Ising model on the pyrochlore lattice, with J₁, J₂, J₃′, W₁, W₂ and h

The infinite pyrochlore lattice has sites (0,0,0), (1,1,0), (1,0,1), (0,1,1), repeated with periods (2,2,0), (2,0,2) and (0,2,2), with metric R² = x² + y² + z². Each site has a spin σ = ±1, and H = Σ J σᵢσⱼ + Σ W σᵢσⱼσₖ − Σ h σᵢ, counting each pair once, with couplings labelled by symmetry class. W₁ acts on every image of the equilateral triangle (0,0,0), (1,1,0), (1,0,1) (2 per site). W₂ acts on every image of the triangle (−1,−1,0), (0,0,0), (1,0,1) (6 per site).

class | R² | example | pairs per site
1 | 2 | (0,0,0) to (1,1,0) | 3
2 | 6 | (0,0,0) to (2,−1,1) | 6
3′ | 8 | (0,0,0) to (2,2,0), a site at its midpoint | 3

Bound the ground-state energy per site, E₀, for (J₁, J₂, J₃′, W₁, W₂, h) = (4, −1, 1, 2, 1, 11), (12, −4, −3, −2, 1, 1), (6, 6, 3, 1, −1, 26), (10, 5, 11, −4, −1, 7) and (5, 1, 1, 2, 1, 3).

With spatial averages M = ⟨σ⟩, C = ⟨σᵢσⱼ⟩ and T = ⟨σᵢσⱼσₖ⟩, the energy per site is E = 3J₁C₁ + 6J₂C₂ + 3J₃′C₃′ + 2W₁T₁ + 6W₂T₂ − hM. An inequality that holds in every state of a small cluster can be averaged over all the cluster's symmetry images. That makes it a linear constraint on these moments in any configuration, periodic or not. Below, a, b, c, … are the values on a cluster's sites, in order, and brackets give the classes of their pairs. Each step adds a constraint that the last optimum violates, and minimizes E again. The steps were picked from a wider search, with the final certificate known.

For (4, −1, 1, 2, 1, 11), E = −11M + 12C₁ − 6C₂ + 3C₃′ + 4T₁ + 6T₂. Term by term, E ≥ −42 at the moments (M, C₁, C₂, C₃′, T₁, T₂) = (1, −1, 1, −1, −1, −1).
On the pair a (0,0,0), b (1,1,0) [in class 1], L₁ = ⟨(1−a)(1−b)⟩ = 1 − 2M + C₁ ≥ 0. It was −2 at the last optimum; now linear programming gives E ≥ −31 at (0, −1, 1, −1, −1, −1).
On the triangle a (0,0,0), b (1,1,0), c (2,−1,1) [ab in class 1; ac, bc in 2], ⟨(a+b−c)²⟩ = 3 + 2C₁ − 4C₂ ≥ 1, as the sum is odd, so L₂ = 1 + C₁ − 2C₂ ≥ 0. It was −2; now E ≥ −25 at (0, −1, 0, −1, −1, −1).
On (0,0,0), (1,1,0), (2,2,0) [ab, bc in 1; ac in 3′], (a+b+c)² ≥ 1 gives L₃ = 1 + 2C₁ + C₃′ ≥ 0. It was −2; now E ≥ −43/2 at (1/2, 0, 1/2, −1, −1, −1).
On (0,0,0), (2,2,0) [in class 3′], L₄ = ⟨(1−a)(1−b)⟩ = 1 − 2M + C₃′ ≥ 0. It was −1; now E ≥ −62/3 at (1/3, −1/3, 1/3, −1/3, −1, −1).
On (−1,−1,0), (0,0,0), (1,0,1) [ac in class 2; abc in T₂], ⟨(1−a)(1−b)(1+c) + (1+a)(1−b)(1−c)⟩ = 2 − 2M − 2C₂ + 2T₂, so L₅ = 1 − M − C₂ + T₂ ≥ 0. It was −2/3; now E ≥ −19 at (0, −1, 0, 1, −1, −1).
On (0,0,0), (1,1,0), (1,0,1) [all pairs in class 1], (a+b+c)² ≥ 1 gives L₆ = 1 + 3C₁ ≥ 0. It was −2; now E ≥ −50/3 at (1/3, −1/3, 1/3, −1/3, −1, −1/3).
On the regular tetrahedron a (0,0,0), b (1,1,0), c (1,0,1), d (0,1,1) [all pairs in class 1], ⟨(a+b+c+d−1)²⟩ = 5 − 8M + 12C₁ ≥ 1, so L₇ = 1 − 2M + 3C₁ ≥ 0. It was −2/3; now E ≥ −76/5 at (1/5, −1/5, 2/5, −3/5, −1, −2/5).
On the regular tetrahedron a (0,0,0), b (1,1,0), c (1,0,1), d (0,1,1), add these lines, whose means follow the arrows:
  a + b + c + d → 4M
  2(ab + ac + ad + bc + bd + cd) → 12C₁
  3(abc + abd + acd + bcd) → 12T₁
Over 2⁴ states the least sum is −4, so L₈ = 1 + M + 3C₁ + 3T₁ ≥ 0. It was −12/5; now E ≥ −12 at (1/5, −1/5, 2/5, −3/5, −1/5, −2/5).
On the tetrahedron a (−1,−1,0), b (0,0,0), c (1,0,1), d (0,1,1) [cd in 1; ac, ad in 2; abc, abd in T₂; bcd in T₁], ⟨(1−a)(1−b)(1+c)(1+d) + (1+a)(1−b)(1−c)(1−d)⟩ = 2 − 2M + 2C₁ − 4C₂ − 2T₁ + 4T₂, so L₉ = 1 − M + C₁ − 2C₂ − T₁ + 2T₂ ≥ 0. It was −4/5; now E ≥ −21/2 at (1/2, 0, 1/2, 0, −1/2, 0).
The certificate is E + 21/2 = 3L₄ + (9/4)L₅ + (17/12)L₇ + (47/24)L₈ + (15/8)L₉, in which no term is negative. From above, a search of periodic cells suggests σ = −1 only at (0,0,0), (3,2,1), (1,3,2), (2,1,3), with periods (4,0,0), (0,4,0), (0,0,4) (16-site cell). Per cell 24 of 48, 24 of 96 and 24 of 48 pairs are antiparallel, which matches the optimum, so E₀ = −21/2.
Relative to the ordering energy (a uniformly random configuration’s energy minus this one’s), 21/2, the gap went 300%, 195%, 138%, 105%, 97%, 81%, 59%, 45%, 14%, 0, and dropping one constraint reopens it to 29% (L₄), 0.68% (L₅), 45% (L₈) or 14% (L₉). Dropping just L₇ costs nothing. For general couplings the multipliers are −3J₂ − 3W₂ on L₂, 3J₃′ on L₄, (6W₁ + 3h − 6J₁ − 6J₂ − 18J₃′)/4 on L₅, (6J₁ + 6J₂ − 18J₃′ − 2W₁ − 12W₂ + 3h)/12 on L₇, (6J₁ + 6J₂ + 18J₃′ + 10W₁ + 24W₂ − 3h)/24 on L₈ and (6J₁ + 6J₂ + 18J₃′ − 6W₁ + 24W₂ − 3h)/8 on L₉. Varying h alone, the proof holds for 8 ≤ h ≤ 16.

For (12, −4, −3, −2, 1, 1), E = −M + 36C₁ − 24C₂ − 9C₃′ − 4T₁ + 6T₂. With L₁ to L₉, E ≥ −32 at (−1, −1/3, 1/3, 1, 1, 0).
On (0,0,0), (2,2,0), (1,0,1) [ac in 1; bc in 2; ab in 3′], (a−b+c)² ≥ 1 gives L₁₀ = 1 + C₁ − C₂ − C₃′ ≥ 0. It was −2/3; now E ≥ −26 at (−1, −1/3, 1/3, 1/3, 1, 0).
On the sites of L₇, ⟨(a+b+c+d+1)²⟩ = 5 + 8M + 12C₁ ≥ 1, so L₁₁ = 1 + 2M + 3C₁ ≥ 0. It was −2; now E ≥ −24 at (0, −1/3, 1/3, 1/3, 1, 1/2).
On (0,0,0), (1,1,0), (1,0,1) [all pairs in class 1; abc in T₁], L₁₂ = ⟨(1−a)(1−b)(1−c)⟩ = 1 − 3M + 3C₁ − T₁ ≥ 0. It was −1; now E ≥ −23 at (0, −1/3, 1/3, 1/3, 0, 0).
On a (2,1,−1), b (0,0,0), c (2,2,0), d (1,0,1), e (0,1,1) [ac, bd, be, de in 1; ab, ad, cd, ce in 2; ae, bc in 3′], ⟨(b+d+e−a−c)²⟩ = 5 + 8C₁ − 8C₂ − 4C₃′ ≥ 1, so L₁₃ = 1 + 2C₁ − 2C₂ − C₃′ ≥ 0. It was −2/3; now E ≥ −17 at (0, −1/3, 1/3, −1/3, 0, 0).
The certificate is E + 17 = (3/4)L₇ + 3L₉ + (13/4)L₁₁ + L₁₂ + 9L₁₃. Take σ = −1 only where 2x + y ≡ 0, 3 mod 4 (8-site cell). Per cell 16 of 24, 16 of 48 and 16 of 24 pairs are antiparallel, which matches the optimum, so E₀ = −17.
Relative to the ordering energy, 17, the gap went 88%, 53%, 41%, 35%, 0, and dropping one constraint reopens it to 39% (L₉), 18% (L₁₁), 5.9% (L₁₂) or 35% (L₁₃). Dropping just L₇ costs nothing. For general couplings the multipliers are 3J₃′ − 3J₂ − 3W₂ on L₂, (2J₁ + 2J₂ + 2J₃′ + 10W₁ + 12W₂ + h)/4 on L₇, 3W₂ on L₉, (2J₁ + 2J₂ + 2J₃′ − 2W₁ − h)/4 on L₁₁, −2W₁ − 3W₂ on L₁₂ and −3J₃′ on L₁₃. Varying h alone, the proof holds for −2 ≤ h ≤ 14. Above 14 the structure is beaten by σ = −1 only at (0,0,0), (3,2,1), (1,3,2), (2,1,3), with periods (4,0,0), (0,4,0), (0,0,4) (16-site cell), with moments (1/2, 0, 1/2, 0, −1/2, 0).

For (6, 6, 3, 1, −1, 26), E = −26M + 18C₁ + 36C₂ + 9C₃′ + 2T₁ − 6T₂. With L₁ to L₁₃, E ≥ −283/5 at (1/5, −1/5, −1, −3/5, −1/5, 1).
On (2,2,0), (1,0,1), (3,1,2) [all pairs in class 2], (a+b+c)² ≥ 1 gives L₁₄ = 1 + 3C₂ ≥ 0. It was −2; now E ≥ −163/5 at (1/5, −1/5, −1/3, −3/5, −1/5, 1).
On the sites of L₁₀, (a+b+c)² ≥ 1 gives L₁₅ = 1 + C₁ + C₂ + C₃′ ≥ 0. It was −2/15; now E ≥ −65/2 at (1/4, −1/6, −1/3, −1/2, −1/4, 1).
On (−1,−1,0), (0,0,0), (1,0,1) [ab, bc in 1; ac in 2; abc in T₂], L₁₆ = ⟨(1−a)(1−b)(1−c)⟩ = 1 − 3M + 2C₁ + C₂ − T₂ ≥ 0. It was −17/12; now E ≥ −1529/63 at (1/21, 5/21, −1/3, −19/21, −37/63, 1).
On the sites of L₁₆, L₁₇ = ⟨(1+a)(1−b)(1+c)⟩ = 1 + M − 2C₁ + C₂ − T₂ ≥ 0. It was −16/21; now E ≥ −653/27 at (1/9, 1/9, −1/3, −7/9, −13/27, 5/9).
On the octahedron a (2,1,−1), b (1,2,−1), c (0,0,0), d (2,2,0), e (1,0,1), f (0,1,1) [ab, ad, bd, ce, cf, ef in 1; ac, ae, bc, bf, de, df in 2; af, be, cd in 3′], ⟨(a+b+c+d+e+f−1)²⟩ = 7 − 12M + 12C₁ + 12C₂ + 6C₃′ ≥ 1, so L₁₈ = 1 − 2M + 2C₁ + 2C₂ + C₃′ ≥ 0. It was −4/9; now E ≥ −191/9 at (1/3, 1/3, −1/3, −1/3, −7/9, 1/3).
On (0,0,0), (1,1,0), (1,0,1), add:
  −(a + b + c) → −3M
  −(ab + ac + bc) → −3C₁
  3abc → 3T₁
Over 2³ states the least sum is −3, so L₁₉ = 1 − M − C₁ + T₁ ≥ 0. It was −4/9; now E ≥ −103/5 at (1/5, 1/5, −1/3, −1/3, −3/5, 7/15).
The certificate is E + 103/5 = (1/5)L₈ + 4L₁₄ + (16/5)L₁₆ + (14/5)L₁₇ + 9L₁₈ + (7/5)L₁₉. Take σ = −1 only where 3x − z ≡ 0, 1, 7, 8 mod 10 (20-site cell). Per cell 24 of 60, 80 of 120 and 40 of 60 pairs are antiparallel, which matches the optimum, so E₀ = −103/5.
Relative to the ordering energy, 103/5, the gap went 175%, 58%, 58%, 18%, 17%, 3.0%, 0, and dropping one constraint reopens it to 1.9% (L₈), 39% (L₁₄), 27% (L₁₆), 12% (L₁₇), 17% (L₁₈) or 3.0% (L₁₉). The simpler choice of σ = −1 only where z ≡ 0 mod 3 (12-site cell) has moments (1/3, 1/9, −1/3, 1/9, 1/3, −1/9), so the certificate's nonzero terms are L₈ = 8/3, L₁₇ = 8/9 and L₁₉ = 8/9, and it lies (1/5)·(8/3) + (14/5)·(8/9) + (7/5)·(8/9) = 64/15 above the lower bound.

For (10, 5, 11, −4, −1, 7), E = −7M + 30C₁ + 30C₂ + 33C₃′ − 8T₁ − 6T₂. With L₁ to L₁₉, E ≥ −47 at (0, 0, 0, −1, 1, 1).
On a (0,0,0), b (1,1,0), c (2,2,0), d (1,0,1), add:
  −(a + c) → −2M
  ad − (ab + bc) → −C₁
  cd → C₂
  2ac → 2C₃′
  −abd → −T₁
  −bcd → −T₂
Over 2⁴ states the least sum is −2, so L₂₀ = 2 − 2M − C₁ + C₂ + 2C₃′ − T₁ − T₂ ≥ 0. It was −2; now E ≥ −159/4 at (−1/4, −1/6, −1/3, −1/2, 1, 1/3).
On the rectangle a (2,1,−1), b (0,0,0), c (2,2,0), d (0,1,1) [ac, bd in 1; ab, cd in 2; ad, bc in 3′], ⟨(a+b+c+d+1)²⟩ = 5 + 8M + 4C₁ + 4C₂ + 4C₃′ ≥ 1, so L₂₁ = 1 + 2M + C₁ + C₂ + C₃′ ≥ 0. It was −1/2; now E ≥ −874/25 at (−1/25, −3/25, −1/25, −19/25, 19/25, −3/25).
On the sites of L₁₃, ⟨(a+b+c+d+e)²⟩ = 5 + 8C₁ + 8C₂ + 4C₃′ ≥ 1, so L₂₂ = 1 + 2C₁ + 2C₂ + C₃′ ≥ 0. It was −2/25; now E ≥ −547/16 at (−1/16, −1/8, 0, −3/4, 13/16, −1/16).
On the sites of L₂₀, add:
  −(a + c) → −2M
  ab + bc − ad → C₁
  −cd → −C₂
  2ac → 2C₃′
  −abd → −T₁
  −bcd → −T₂
Over 2⁴ states the least sum is −2, so L₂₃ = 2 − 2M + C₁ − C₂ + 2C₃′ − T₁ − T₂ ≥ 0. It was −1/4; now E ≥ −101/3 at (0, 0, 0, −1, 1/3, −1/3).
On the octahedron a (2,1,−1), b (1,2,−1), c (0,0,0), d (2,2,0), e (1,0,1), f (0,1,1), add:
  −(ab + ad + bd + ce + cf + ef) → −6C₁
  −(ac + ae + bc + bf + de + df) → −6C₂
  3(af + be + cd) → 9C₃′
  −3(abd + cef) → −6T₁
Over 2⁶ states the least sum is −9, so L₂₄ = 3 − 2C₁ − 2C₂ + 3C₃′ − 2T₁ ≥ 0. It was −2/3; now E ≥ −33 at (0, 0, 0, −1, 0, 0).
The certificate is E + 33 = (3/2)L₃ + (15/4)L₂₀ + (5/2)L₂₁ + 14L₂₂ + (9/4)L₂₃ + L₂₄. Take σ = −1 only at (0,0,0), (−2,2,0), (3,3,0), (1,0,1), (0,1,1), (3,2,1), (2,3,1), (0,−2,2), (1,−1,2), (−2,0,2), (−1,1,2), (0,−1,3), (−1,0,3), (2,1,3), (1,2,3), (1,1,4), with periods (4,4,0), (4,0,4), (0,4,4) (32-site cell). Per cell 48 of 96, 96 of 192 and 96 of 96 pairs are antiparallel, which matches the optimum, so E₀ = −33.
Relative to the ordering energy, 33, the gap went 42%, 20%, 5.9%, 3.6%, 2.0%, 0, and dropping one constraint reopens it to 7.3% (L₂₀), 5.1% (L₂₁), 4.7% (L₂₂), 2.5% (L₂₃) or 2.0% (L₂₄). Dropping just L₃ costs nothing. As C₃′ = −1 + 2L₃ + L₂₀ − L₂₂ − L₂₃, and C₃′ ≥ −1 always, any configuration within ε of E₀ has −1 ≤ C₃′ ≤ −1 + (4/3)ε.

For (5, 1, 1, 2, 1, 3), E = −3M + 15C₁ + 6C₂ + 3C₃′ + 4T₁ + 6T₂. With L₁ to L₂₄, E ≥ −31/3 at (0, 0, −1/3, −1/3, −1/3, −1).
On the sites of L₉, ⟨(1−a)(1+b)(1−c)(1−d) + (1+a)(1+b)(1+c)(1+d)⟩ = 2 + 2M + 2C₁ + 4C₂ + 2T₁ + 4T₂, so L₂₅ = 1 + M + C₁ + 2C₂ + T₁ + 2T₂ ≥ 0. It was −2; now E ≥ −8 at (0, −1/3, 0, −1/3, 0, −1/3).
On a (2,1,−1), b (0,0,0), c (1,1,0), d (2,2,0), e (1,0,1), f (0,1,1), add:
  −(a + b + d + f) → −4M
  ac + ad + bc + be + bf + cd + cf + ef → 8C₁
  ab + ae + de + df → 4C₂
  2(af + bd) → 4C₃′
  acd + bce + bcf + cef → 4T₁
  abc + ace + cde + cdf → 4T₂
Over 2⁶ states the least sum is −4, so L₂₆ = 1 − M + 2C₁ + C₂ + C₃′ + T₁ + T₂ ≥ 0. It was −1/3; now E ≥ −7 at (0, −1/3, −1/6, 0, 0, −1/6).
On a (2,1,−1), b (1,2,−1), c (0,0,0), d (1,1,0), e (2,2,0), f (1,0,1), g (0,1,1), add:
  2(ad + bd + cd + de + df + dg) + ab + ae + be + cf + cg + fg → 18C₁
  ac + af + bc + bg + ef + eg → 6C₂
  2(ag + bf + ce) → 6C₃′
  abd + ade + bde + cdf + cdg + dfg → 6T₁
  acd + adf + bcd + bdg + def + deg → 6T₂
Over 2⁷ states the least sum is −6, so L₂₇ = 1 + 3C₁ + C₂ + C₃′ + T₁ + T₂ ≥ 0. It was −1/3; now E ≥ −31/5 at (1/5, −1/5, −1/5, 1/5, −1/5, −1/5).
The certificate is E + 31/5 = (6/5)L₇ + (1/2)L₁₂ + (3/2)L₂₅ + (3/5)L₂₆ + (12/5)L₂₇. Take σ = −1 only at (0,−4,0), (−4,0,0), (0,0,0), (5,1,0), (3,3,0), (1,5,0), (5,0,1), (0,1,1), (3,2,1), (1,4,1), (2,0,2), (3,0,3), (1,2,3), (0,3,3), (0,0,4), with periods (2,2,4), (−2,4,2), (4,4,−4) (36-site cell). Per cell 66 of 108, 110 of 216 and 46 of 108 pairs are antiparallel, and the moments are (1/6, −2/9, −1/54, 4/27, −1/6, −8/27), so −31/5 ≤ E₀ ≤ −107/18. The gap, (3/2)·(4/27) + (3/5)·(1/18) = 23/90, comes from L₂₅ = 4/27 and L₂₆ = 1/18. The search did not close it.
Relative to the ordering energy, 107/18, the gap went 74%, 35%, 18%, 4.3%, and dropping one constraint widens it to 6.5% (L₁₂), 38% (L₂₅), 9.3% (L₂₆) or 18% (L₂₇). Dropping just L₇ costs nothing. The simpler choice of σ = −1 only where 5x + z ≡ 0, 3, 5, 7, 9 mod 12 (24-site cell) has moments (1/6, −2/9, −1/9, 1/3, −1/6, −5/18), so the certificate's nonzero terms are L₂₆ = 1/6 and L₂₇ = 1/9, and it lies (3/5)·(1/6) + (12/5)·(1/9) = 11/30 above the lower bound.

The searches whose results were kept took 3 s.